Five strictly correlated electrons in a row of three Gaussian dots

On a continuous line, the density ρ is a sum of normalized peaks, with weights 2 for exp(−x²), 0.75 for exp(−(x − 2)²) and 2.25 for exp(−(x − 5)²). Pairs at distance d repel with w = 1/d − 1/√(d² + 16). V is the least mean repulsion of any plan, a joint distribution of the five positions with density ρ.

Bounds on the repulsion are rounded outwards (lower ones down, upper ones up), but the terms of a sum to the nearest. Gaps come from the printed numbers.

Let N(x) be the mean number to the left of x. For falling, convex w, Seidl's plan is optimal (Colombo, De Pascale and Di Marino): draw t uniformly from (0, 1), and put the electrons where N(x) = t, t + 1, t + 2, t + 3 and t + 4. It keeps the count in every interval as steady as whole numbers allow. Here the electrons' territories meet at x = 0.00, 1.19, 4.14 and 5.10.

To bound its energy, cut t into K equal slices. Since w is convex, a pair's mean repulsion in a slice is at least w at its mean distance (Jensen), and at most the chord of w there, drawn across all distances that the positions' ranges allow (w at the least, if they are unbounded). For K = 5, with the chords from unrounded positions:
t | ranges of the positions | mean positions | repulsion ≥ | ≤
0 to 0.2 | −∞ to −0.91, 0.00 to 0.18, 1.19 to 1.62, 4.14 to 4.41, 5.10 to 5.26 | −1.24, 0.09, 1.40, 4.28, 5.18 | 0.515 + 0.170 + 0.034 + 0.024 + 0.526 + 0.066 + 0.042 + 0.144 + 0.083 + 0.867 ≥ 2.47 | 3.04
0.2 to 0.4 | −0.91 to −0.60, 0.18 to 0.36, 1.62 to 2.07, 4.41 to 4.61, 5.26 to 5.44 | −0.74, 0.27, 1.84, 4.51, 5.35 | 0.748 + 0.178 + 0.039 + 0.027 + 0.404 + 0.064 + 0.042 + 0.167 + 0.097 + 0.946 ≥ 2.71 | 2.89
0.4 to 0.6 | −0.60 to −0.37, 0.36 to 0.57, 2.07 to 2.59, 4.61 to 4.78, 5.44 to 5.65 | −0.479, 0.466, 2.315, 4.695, 5.543 | 0.815 + 0.153 + 0.040 + 0.028 + 0.314 + 0.065 + 0.042 + 0.205 + 0.115 + 0.935 ≥ 2.71 | 2.88
0.6 to 0.8 | −0.37 to −0.18, 0.57 to 0.84, 2.59 to 3.62, 4.78 to 4.94, 5.65 to 5.95 | −0.274, 0.699, 3.061, 4.861, 5.791 | 0.785 + 0.108 + 0.041 + 0.027 + 0.208 + 0.067 + 0.042 + 0.328 + 0.160 + 0.832 ≥ 2.59 | 2.87
0.8 to 1 | −0.18 to 0.00, 0.84 to 1.19, 3.62 to 4.14, 4.94 to 5.10, 5.95 to ∞ | −0.0902, 1.0016, 3.9242, 5.0197, 6.2799 | 0.675 + 0.073 + 0.042 + 0.024 + 0.140 + 0.072 + 0.038 + 0.672 + 0.209 + 0.555 ≥ 2.50 | 3.16

Averaging over the slices, with the last upper bound standing for V in gap/V:
K | V ≥ | V ≤ | gap/V | time
1 | 2.43 | no bound | – | 0.02 s
2 | 2.52 | 5.06 | 97% | 0.02 s
5 | 2.596 | 2.968 | 14% | 0.05 s
20 | 2.615 | 2.646 | 1.2% | 0.1 s
100 | 2.61722 | 2.61951 | 0.087% | 0.8 s
500 | 2.617382 | 2.617618 | 0.0090% | 4 s

The dual certificate is the Kantorovich potential u, whose slope at x is the leftward force from the other electrons when one is at x. With u(−∞) = 0, uncertified and from unrounded positions:
x | ρ | N(x) | the others | u′ | u
−1.5 | 0.12 | 0.034 | 0.0, 1.3, 4.2, 5.1 | 0.54 | 0.65
−1 | 0.42 | 0.157 | 0.1, 1.5, 4.4, 5.2 | 0.92 | 1.01
−0.5 | 0.88 | 0.480 | 0.4, 2.3, 4.7, 5.5 | 1.25 | 1.56
0 | 1.1 | 1.002 | −2.2, 1.2, 4.1, 5.1 | 0.57 | 2.10
0.5 | 0.92 | 1.533 | −0.4, 2.4, 4.7, 5.6 | −0.80 | 1.90
1 | 0.57 | 1.902 | −0.1, 3.9, 5.0, 6.2 | −0.68 | 1.50
1.5 | 0.45 | 2.146 | −1.0, 0.1, 4.3, 5.2 | −0.50 | 1.21
2 | 0.44 | 2.370 | −0.6, 0.3, 4.6, 5.4 | −0.27 | 1.02
2.5 | 0.33 | 2.570 | −0.4, 0.5, 4.8, 5.6 | −0.08 | 0.93
3 | 0.18 | 2.696 | −0.3, 0.7, 4.9, 5.8 | 0.14 | 0.94
3.5 | 0.18 | 2.775 | −0.2, 0.8, 4.9, 5.9 | 0.46 | 1.09
4 | 0.47 | 2.925 | −0.1, 1.0, 5.0, 6.3 | 0.95 | 1.44
4.5 | 0.99 | 3.289 | −0.7, 0.3, 1.8, 5.3 | 1.24 | 1.98
5 | 1.3 | 3.875 | −0.1, 1.0, 3.9, 6.1 | −0.07 | 2.45
5.5 | 0.99 | 4.461 | −0.5, 0.4, 2.2, 4.7 | −1.51 | 1.83
6 | 0.47 | 4.823 | −0.2, 0.9, 3.7, 5.0 | −1.11 | 1.17
6.5 | 0.13 | 4.962 | 0.0, 1.1, 4.1, 5.1 | −0.64 | 0.74

Moving the peaks, with their shapes fixed (K = 200):
centres | V ≥ | V ≤
0, 1, 2.5 | 4.7662 | 4.7673
0, 1.5, 3.75 | 3.28228 | 3.28318
0, 3, 7.5 | 2.08550 | 2.08635
0, 4, 10 | 1.89938 | 1.90033